When does the tail 1/r⁶ + 4/r¹² outside a hard core first bind in the s wave? Pointwise and averaged bounds

Take H = −∇² − g v(r) (ħ = 1, mass ½) in the continuum in three dimensions, with v(r) = 1/r⁶ + 4/r¹² outside a hard core at r = 1, where the wavefunction vanishes. Bound states with ℓ = 0 appear at g = g₁, g₂, …. Write the radial function at zero energy as f/r, and bound g₁ by iterating from f₀ = 1 − 1/r². Compare the start 1 − 1/r⁴, and the case of ℓ = 1.

Bounds are rounded outwards (lower ones down, upper ones up), and Temple's parameter ρ is rounded down. Errors and gaps come from the printed numbers.

Let h = Gf be the bounded solution of −h″ = v f with h(1) = 0. G has a positive kernel and eigenvalues 1/gⱼ, so g₁ lies between the extremes of f/Gf for any positive f (Collatz–Wielandt). Put fₙ₊₁ = Gfₙ.

v f₀ = 1/r⁶ − 1/r⁸ + 4/r¹² − 4/r¹⁴
f₁ = 739/20020 − 1/(20r⁴) + 1/(42r⁶) − 2/(55r¹⁰) + 1/(39r¹²)
f₀/f₁ has an interior minimum just above 16.7 at r ≈ 1.09, and has its maximum 1/(739/20020) = 20020/739 ≈ 27.091 at r = ∞. Then f₂, f₃ and f₄ are found in the same way, but not written out.

G is symmetric, so aᵢ₊ⱼ = ∫₁^∞ v fᵢ fⱼ dr depends only on i + j, and each aₖ/aₖ₊₁ is a Rayleigh quotient above g₁.
a₀ = 1/5 − 2/7 + 1/9 + 4/11 − 8/13 + 4/15 = 1816/45045 ≈ 0.04031524
a₁ ≈ 0.00214637991, a₀/a₁ ≈ 18.78290
a₂ ≈ 0.000115418837, a₁/a₂ ≈ 18.59644
a₃ ≈ 6.21972606×10⁻⁶, a₂/a₃ ≈ 18.55690
a₄ ≈ 3.35333443×10⁻⁷, a₃/a₄ ≈ 18.54788

Temple's inequality needs a number ρ ≤ g₂. Here Tr G = ∫₁^∞ r v (1 − 1/r) dr = 19/220 ≈ 0.086364, so g₁ ≤ a₁/a₂ ≤ 18.6 gives g₂ ≥ 1/(19/220 − 1/18.6) ≥ 30.6. With ρ = 30.6, g₁ ≥ (ρaₖ₊₁ − aₖ)/(ρaₖ₊₂ − aₖ₊₁) if the numerator is positive, and k = 0 gives about 0.0253640/0.00138544. The row for fₙ gives the extremes of fₙ₋₁/fₙ, and then Temple's lower and Rayleigh's upper bound from the unrounded moments up to a₂ₙ, each pair with its relative gap.

iterate | least ratio | greatest | gap/g₁ | Temple | Rayleigh | gap/g₁
f₁ | 16.7 | 27.1 | 56% | 18.30 | 18.597 | 1.6%
f₂ | 17.94 | 19.6 | 9.0% | 18.534 | 18.5479 | 0.075%
f₃ | 18.37 | 18.76 | 2.1% | 18.54448 | 18.54527 | 0.0043%
f₄ | 18.500 | 18.591 | 0.49% | 18.545065 | 18.5451104 | 0.00024%

A validated node count gives 18.54510112 < g₁ < 18.54510114, and g₂ ≈ 77.07. Measured from the middle of that interval, the last step divided the least ratio's error by 3.9 and Rayleigh's by 18. Knowing g₂ ≥ 77 would raise Temple's bound at f₂ to 18.545023, and cut its error from 0.060% to 0.00042%.

Starting instead from f₀ = 1 − 1/r⁴:
v f₀ = 1/r⁶ − 1/r¹⁰ + 4/r¹² − 4/r¹⁶
f₁ = 1481/27720 − 1/(20r⁴) + 1/(72r⁸) − 2/(55r¹⁰) + 2/(105r¹⁴)
f₀/f₁ has an interior minimum just above 18.32 at r ≈ 1.3, and has its maximum, from the slopes, 4/(92/495) = 495/23 ≈ 21.522 at r = 1. Then f₂ is found in the same way, but not written out.
a₀ = 1/5 − 2/9 + 4/11 + 1/13 − 8/15 + 4/19 = 2336/24453 ≈ 0.09553020
a₁ ≈ 0.005149490, a₀/a₁ ≈ 18.55139
a₂ ≈ 0.0002776620, a₁/a₂ ≈ 18.54589
So a₁/a₂ gives g₁ ≤ 18.54590, an error of 0.0043% instead of 0.28%, and f₁/f₂ lies between 18.514 and 18.75, a gap of 1.3% instead of 9.0%.

For ℓ = 1, the radial function is f/r², −h″ + 2h′/r = v f with h(1) = 0, and aᵢ₊ⱼ = ∫₁^∞ v fᵢ fⱼ dr/r². From f₀ = 1 − 1/r²:
v f₀ = 1/r⁶ − 1/r⁸ + 4/r¹² − 4/r¹⁴
f₁ = 253/9828 − 1/(28r⁴) + 1/(54r⁶) − 2/(65r¹⁰) + 1/(45r¹²)
f₀/f₁ has an interior minimum just above 24.6 at r ≈ 1.1, and has its maximum 1/(253/9828) = 9828/253 ≈ 38.846 at r = ∞. Then f₂ is found in the same way, but not written out.
a₀ = 1/7 − 2/9 + 1/11 + 4/13 − 8/15 + 4/17 = 16232/765765 ≈ 0.02119710
a₁ ≈ 0.0008066610, a₀/a₁ ≈ 26.27759
a₂ ≈ 0.00003085135, a₁/a₂ ≈ 26.14670
a₃ ≈ 1.181278×10⁻⁶, a₂/a₃ ≈ 26.11693
a₄ ≈ 4.524317×10⁻⁸, a₃/a₄ ≈ 26.10953
Tr G = 121/1820 ≈ 0.066484 and g₁ ≤ a₁/a₂ ≤ 26.15 allow ρ = 35.4. Temple's quotient at f₂ is about 0.0000109659/(4.20330×10⁻⁷), so the moments give 26.088 ≤ g₁ ≤ 26.1096, while f₁/f₂ lies between 25.63 and 27.7. These gaps are 0.083% and 7.9% of the node count's g₁ ≈ 26.107.